From DQ towards DQG, one inequality at a time: doublet CoC, (11e, 8o)

The bond length is set to 1.55 Å. H is the Coulomb Hamiltonian of 11 electrons in the 8 natural orbitals of a ²A₂ CASSCF/cc-pVDZ solution, with 11 inner orbitals (7 a₁, 2 b₁, 2 b₂) kept full. This finite model is defined by its integrals in double precision, and its lower bounds say nothing about the continuum.

Orbitals (C2v labels; main atomic weights):
1 (a₁): σ; Co 3d 77%, C 2s 13%
2 (a₁): Co 3dδ
3 (a₁): σ on C; C 2s 82%, Co 3d 9%
4 (b₁), 5 (b₂): π; Co 3d 67%, C 2p 32%
6 (a₂): Co 3dδ
7 (b₁), 8 (b₂): π*; C 2p 64%, Co 3d 32%

The determinant Φ with occupations |22222100⟩ and unpaired spins up lies at −1418.8776 hartree. E is H's lowest doublet eigenvalue, in millihartree (mEh) from there, and −E will be called the correlation energy. Starting from the DQ lower bound, how much does each short violated inequality of type G buy?

Energy bounds are rounded outwards (lower ones down, upper ones up). The gaps and percentages that follow come from the printed numbers.

⟨H⟩ is linear in the one- and two-electron density matrices (the moments), so its minimum under conditions that every state obeys is a lower bound, here certified in interval arithmetic. The minimizing moments are called the optimum. With annihilators a, occupations n = a†a and their total N, ⟨B†B⟩ ≥ 0 for any linear combination B of monomials aa (D), a†a† (Q) or a†a (G). With S_z = S = 1/2, the sum rules are ⟨X(N↑ − 6)⟩ = ⟨X(N↓ − 5)⟩ = ⟨XS₊⟩ = 0 for X = 1 or a†a.

Full CI (246 ²A₂ functions) gives a state Ψ with the leading weights |22222100⟩ 0.772, |22211111⟩ 0.050, |22202120⟩ 0.049, |22220102⟩ 0.049, |22212110⟩ 0.024, |22221101⟩ 0.024 and occupations 1.997, 1.996, 1.990, 1.786, 1.786, 1.004, 0.221, 0.221. Another doublet lies only about 4.9 mEh higher, so an optimum may resemble a mixture of states more than Ψ. Ψ proves E ≤ −211.8 and is numerically exact, so a lower bound's gap to that is its own slack. DQ gives E ≥ −1188.7, a gap of 461% of the correlation energy, and DQG gives E ≥ −236.3 (12%, in 0.5 s). Each step below finds a few monomials that expose a violation in the last optimum, imposes the condition on all their combinations (a small block of its matrix), and minimizes again. Progress is given as a share of the way from DQ to DQG. Moments are uncertified, and those of the DQ optimum include the occupations 1.947, 1.959, 1.556, 1.256, 1.256, 1.472, 0.776, 0.776.

Step 1. The optimum violates G on orbitals 4, 5 [π] and 7, 8 [π*]. Take B₁ = a†₇↑a₈↑ and B₂ = a†₄↓a₅↓.
rounded mean of | Ψ | DQ
B₁†B₁ = (1−n₇↑)n₈↑ = n₈↑ − n₇↑n₈↑ | 0.093 | 0.029
B₂†B₂ = (1−n₄↓)n₅↓ = n₅↓ − n₄↓n₅↓ | 0.096 | 0.009
B₁†B₂ = a†₈↑a₇↑a†₄↓a₅↓ = a†₄↓a†₈↑a₇↑a₅↓ | 0.047 | 0.148
In the last column the cross term's size exceeds the Cauchy–Schwarz limit √(0.029×0.009) = 0.016. For B = B₁ − B₂, ⟨B†B⟩ = 0.029 + 0.009 − 2×0.148 = −0.258, against 0.095 in Ψ. Then E ≥ −1187.9, up by 0.8, and 0.1% of the way.

Step 2. The optimum violates G on orbitals 4, 5 [π] and 7, 8 [π*]. Take B₁ = a†₇↓a₄↓, B₂ = a†₇↑a₄↑ and B₃ = a†₅↓a₈↓.
rounded mean of | Ψ | after step 1
B₁†B₁ = n₄↓(1−n₇↓) = n₄↓ − n₄↓n₇↓ | 0.872 | 0.629
B₂†B₂ = n₄↑(1−n₇↑) = n₄↑ − n₄↑n₇↑ | 0.877 | 0.605
B₃†B₃ = (1−n₅↓)n₈↓ = n₈↓ − n₅↓n₈↓ | 0.093 | 0.371
B₁†B₂ = a†₄↓a₇↓a†₇↑a₄↑ = −a†₄↓a†₇↑a₇↓a₄↑ | 0.011 | 0.008
B₁†B₃ = a†₄↓a₇↓a†₅↓a₈↓ = a†₄↓a†₅↓a₈↓a₇↓ | 0.060 | 0.455
B₂†B₃ = a†₄↑a₇↑a†₅↓a₈↓ = a†₄↑a†₅↓a₈↓a₇↑ | 0.131 | 0.484
For B = B₁ + B₂ − 2B₃, the last column gives ⟨B†B⟩ = 0.629 + 0.605 + 4×0.371 + 2×0.008 − 4×0.455 − 4×0.484 = −1.022, against 1.379 in Ψ. Then E ≥ −1186.7, up by 1.2, and 0.2% of the way.

Step 3. The optimum violates G on orbitals 4, 5 [π] and 7, 8 [π*]. Take B₁ = a†₈↑a₅↑, B₂ = a†₅↓a₈↓ and B₃ = a†₄↓a₇↓.
rounded mean of | Ψ | after step 2
B₁†B₁ = n₅↑(1−n₈↑) = n₅↑ − n₅↑n₈↑ | 0.877 | 0.588
B₂†B₂ = (1−n₅↓)n₈↓ = n₈↓ − n₅↓n₈↓ | 0.093 | 0.388
B₃†B₃ = (1−n₄↓)n₇↓ = n₇↓ − n₄↓n₇↓ | 0.093 | 0.383
B₁†B₂ = a†₅↑a₈↑a†₅↓a₈↓ = a†₅↑a†₅↓a₈↓a₈↑ | −0.229 | −0.356
B₁†B₃ = a†₅↑a₈↑a†₄↓a₇↓ = a†₄↓a†₅↑a₈↑a₇↓ | 0.131 | 0.459
B₂†B₃ = a†₈↓a₅↓a†₄↓a₇↓ = −a†₄↓a†₈↓a₇↓a₅↓ | −0.064 | 0.180
For B = B₁ + B₂ − B₃, the last column gives ⟨B†B⟩ = 0.588 + 0.388 + 0.383 − 2×0.356 − 2×0.459 − 2×0.180 = −0.631, against 0.471 in Ψ. Then E ≥ −1185.0, up by 1.7, and 0.4% of the way.

Step 4. The optimum violates G on orbitals 4, 5 [π] and 7, 8 [π*]. Take B₁ = a†₇↑a₅↓ and B₂ = a†₄↑a₈↓.
rounded mean of | Ψ | after step 3
B₁†B₁ = n₅↓(1−n₇↑) = n₅↓ − n₅↓n₇↑ | 0.802 | 0.254
B₂†B₂ = (1−n₄↑)n₈↓ = n₈↓ − n₄↑n₈↓ | 0.033 | 0.068
B₁†B₂ = a†₅↓a₇↑a†₄↑a₈↓ = −a†₄↑a†₅↓a₈↓a₇↑ | −0.131 | −0.320
In the last column the cross term's size exceeds the Cauchy–Schwarz limit √(0.254×0.068) = 0.131. For B = B₁ + B₂, ⟨B†B⟩ = 0.254 + 0.068 − 2×0.320 = −0.318, against 0.573 in Ψ. Then E ≥ −1183.2, up by 1.8, and 0.6% of the way.

Step 5. The optimum violates G on orbitals 4, 5 [π] and 7, 8 [π*]. Take B₁ = a†₇↑a₄↑, B₂ = a†₄↓a₇↓ and B₃ = a†₅↑a₈↑.
rounded mean of | Ψ | after step 4
B₁†B₁ = n₄↑(1−n₇↑) = n₄↑ − n₄↑n₇↑ | 0.877 | 0.600
B₂†B₂ = (1−n₄↓)n₇↓ = n₇↓ − n₄↓n₇↓ | 0.093 | 0.393
B₃†B₃ = (1−n₅↑)n₈↑ = n₈↑ − n₅↑n₈↑ | 0.090 | 0.349
B₁†B₂ = a†₄↑a₇↑a†₄↓a₇↓ = a†₄↑a†₄↓a₇↓a₇↑ | −0.229 | −0.384
B₁†B₃ = a†₄↑a₇↑a†₅↑a₈↑ = a†₄↑a†₅↑a₈↑a₇↑ | 0.050 | 0.386
B₂†B₃ = a†₇↓a₄↓a†₅↑a₈↑ = −a†₅↑a†₇↓a₈↑a₄↓ | −0.022 | 0.278
For B = B₁ + B₂ − B₃, the last column gives ⟨B†B⟩ = 0.600 + 0.393 + 0.349 − 2×0.384 − 2×0.386 − 2×0.278 = −0.754, against 0.546 in Ψ. Then E ≥ −1179.4, up by 3.8, and 1.0% of the way.

Step 6. The optimum violates G on orbitals 4, 5 [π] and 7, 8 [π*]. Take B₁ = a†₇↓a₄↓, B₂ = a†₅↓a₈↓ and B₃ = a†₄↑a₇↑.
rounded mean of | Ψ | after step 5
B₁†B₁ = n₄↓(1−n₇↓) = n₄↓ − n₄↓n₇↓ | 0.872 | 0.601
B₂†B₂ = (1−n₅↓)n₈↓ = n₈↓ − n₅↓n₈↓ | 0.093 | 0.407
B₃†B₃ = (1−n₄↑)n₇↑ = n₇↑ − n₄↑n₇↑ | 0.090 | 0.398
B₁†B₂ = a†₄↓a₇↓a†₅↓a₈↓ = a†₄↓a†₅↓a₈↓a₇↓ | 0.060 | 0.381
B₁†B₃ = a†₄↓a₇↓a†₄↑a₇↑ = a†₄↑a†₄↓a₇↓a₇↑ | −0.229 | −0.334
B₂†B₃ = a†₈↓a₅↓a†₄↑a₇↑ = −a†₄↑a†₈↓a₇↑a₅↓ | −0.022 | 0.213
For B = B₁ − B₂ + B₃, the last column gives ⟨B†B⟩ = 0.601 + 0.407 + 0.398 − 2×0.381 − 2×0.334 − 2×0.213 = −0.450, against 0.521 in Ψ. Then E ≥ −1177.4, up by 2.0, and 1.2% of the way.

Step 7. The optimum violates G on orbitals 4 [π], 6 [Co 3dδ] and 7 [π*]. Take B₁ = a†₆↓a₄↑ and B₂ = a†₆↓a₇↑.
rounded mean of | Ψ | after step 6
B₁†B₁ = n₄↑(1−n₆↓) = n₄↑ − n₄↑n₆↓ | 0.866 | 0.274
B₂†B₂ = (1−n₆↓)n₇↑ = n₇↑ − n₆↓n₇↑ | 0.097 | 0.071
B₁†B₂ = (1 − n₆↓)a†₄↑a₇↑ | 0.081 | 0.287
In the last column the cross term's size exceeds the Cauchy–Schwarz limit √(0.274×0.071) = 0.139. For B = B₁ − B₂, ⟨B†B⟩ = 0.274 + 0.071 − 2×0.287 = −0.229, against 0.801 in Ψ. Then E ≥ −1177.1, up by 0.3, and 1.2% of the way.

Step 8. The optimum violates G on orbitals 4, 5 [π] and 7, 8 [π*]. Take B₁ = a†₈↑a₄↓ and B₂ = a†₅↑a₇↓.
rounded mean of | Ψ | after step 7
B₁†B₁ = n₄↓(1−n₈↑) = n₄↓ − n₄↓n₈↑ | 0.802 | 0.273
B₂†B₂ = (1−n₅↑)n₇↓ = n₇↓ − n₅↑n₇↓ | 0.033 | 0.115
B₁†B₂ = a†₄↓a₈↑a†₅↑a₇↓ = −a†₄↓a†₅↑a₈↑a₇↓ | −0.131 | −0.295
In the last column the cross term's size exceeds the Cauchy–Schwarz limit √(0.273×0.115) = 0.177. For B = B₁ + B₂, ⟨B†B⟩ = 0.273 + 0.115 − 2×0.295 = −0.202, against 0.573 in Ψ. Then E ≥ −1176.1, up by 1.0, and 1.3% of the way.

Step 9. The optimum violates G on orbitals 3 [σ on C], 4, 5 [π], 6 [Co 3dδ] and 7, 8 [π*]. Take B₁ = a†₈↑a₄↓, B₂ = a†₅↑a₇↓ and B₃ = a†₆↑a₃↓.
rounded mean of | Ψ | after step 8
B₁†B₁ = n₄↓(1−n₈↑) = n₄↓ − n₄↓n₈↑ | 0.802 | 0.304
B₂†B₂ = (1−n₅↑)n₇↓ = n₇↓ − n₅↑n₇↓ | 0.033 | 0.172
B₃†B₃ = n₃↓(1−n₆↑) = n₃↓ − n₃↓n₆↑ | 0.035 | 0.085
B₁†B₂ = a†₄↓a₈↑a†₅↑a₇↓ = −a†₄↓a†₅↑a₈↑a₇↓ | −0.131 | −0.228
B₁†B₃ = a†₄↓a₈↑a†₆↑a₃↓ = −a†₄↓a†₆↑a₈↑a₃↓ | 0.000 | 0.109
B₂†B₃ = a†₇↓a₅↑a†₆↑a₃↓ = a†₆↑a†₇↓a₅↑a₃↓ | 0.000 | 0.166
For B = B₁ + B₂ − B₃, the last column gives ⟨B†B⟩ = 0.304 + 0.172 + 0.085 − 2×0.228 − 2×0.109 − 2×0.166 = −0.445, against 0.608 in Ψ. Then E ≥ −1174.3, up by 1.8, and 1.5% of the way.

Step 10. The optimum violates G on orbitals 4, 5 [π] and 7, 8 [π*]. Take B₁ = a†₇↓a₅↓, B₂ = a†₄↓a₈↓ and B₃ = a†₄↑a₈↑.
rounded mean of | Ψ | after step 9
B₁†B₁ = n₅↓(1−n₇↓) = n₅↓ − n₅↓n₇↓ | 0.807 | 0.399
B₂†B₂ = (1−n₄↓)n₈↓ = n₈↓ − n₄↓n₈↓ | 0.027 | 0.241
B₃†B₃ = (1−n₄↑)n₈↑ = n₈↑ − n₄↑n₈↑ | 0.027 | 0.152
B₁†B₂ = a†₅↓a₇↓a†₄↓a₈↓ = −a†₄↓a†₅↓a₈↓a₇↓ | −0.060 | −0.296
B₁†B₃ = a†₅↓a₇↓a†₄↑a₈↑ = −a†₄↑a†₅↓a₈↑a₇↓ | 0.076 | 0.125
B₂†B₃ = a†₈↓a₄↓a†₄↑a₈↑ = −a†₄↑a†₈↓a₈↑a₄↓ | −0.008 | 0.159
For B = B₁ + B₂ − B₃, the last column gives ⟨B†B⟩ = 0.399 + 0.241 + 0.152 − 2×0.296 − 2×0.125 − 2×0.159 = −0.368, against 0.605 in Ψ. Then E ≥ −1172.0, up by 2.3, and 1.8% of the way.

Some later steps, taken in the same way:
step | type | the block's lowest eigenvalue | E ≥ | of the way | gap over −E
15 | G | −0.15 | −1169.3 | 2.0% | 452%
20 | G | −0.055 | −1167.2 | 2.3% | 451%
30 | G | −0.081 | −1162.0 | 2.8% | 449%
40 | G | −0.042 | −1158.1 | 3.2% | 447%

At step 10, withdrawing the block of step 1, 2, 3, 4, 5, 6, 7, 8, 9 or 10 would cost under 0.1, 1.9, 7.8, under 0.1, 5.0, 4.2, under 0.1, under 0.1, 2.0 or 2.3 mEh. After step 40, the whole matrix still has an eigenvalue of −1.3 in G.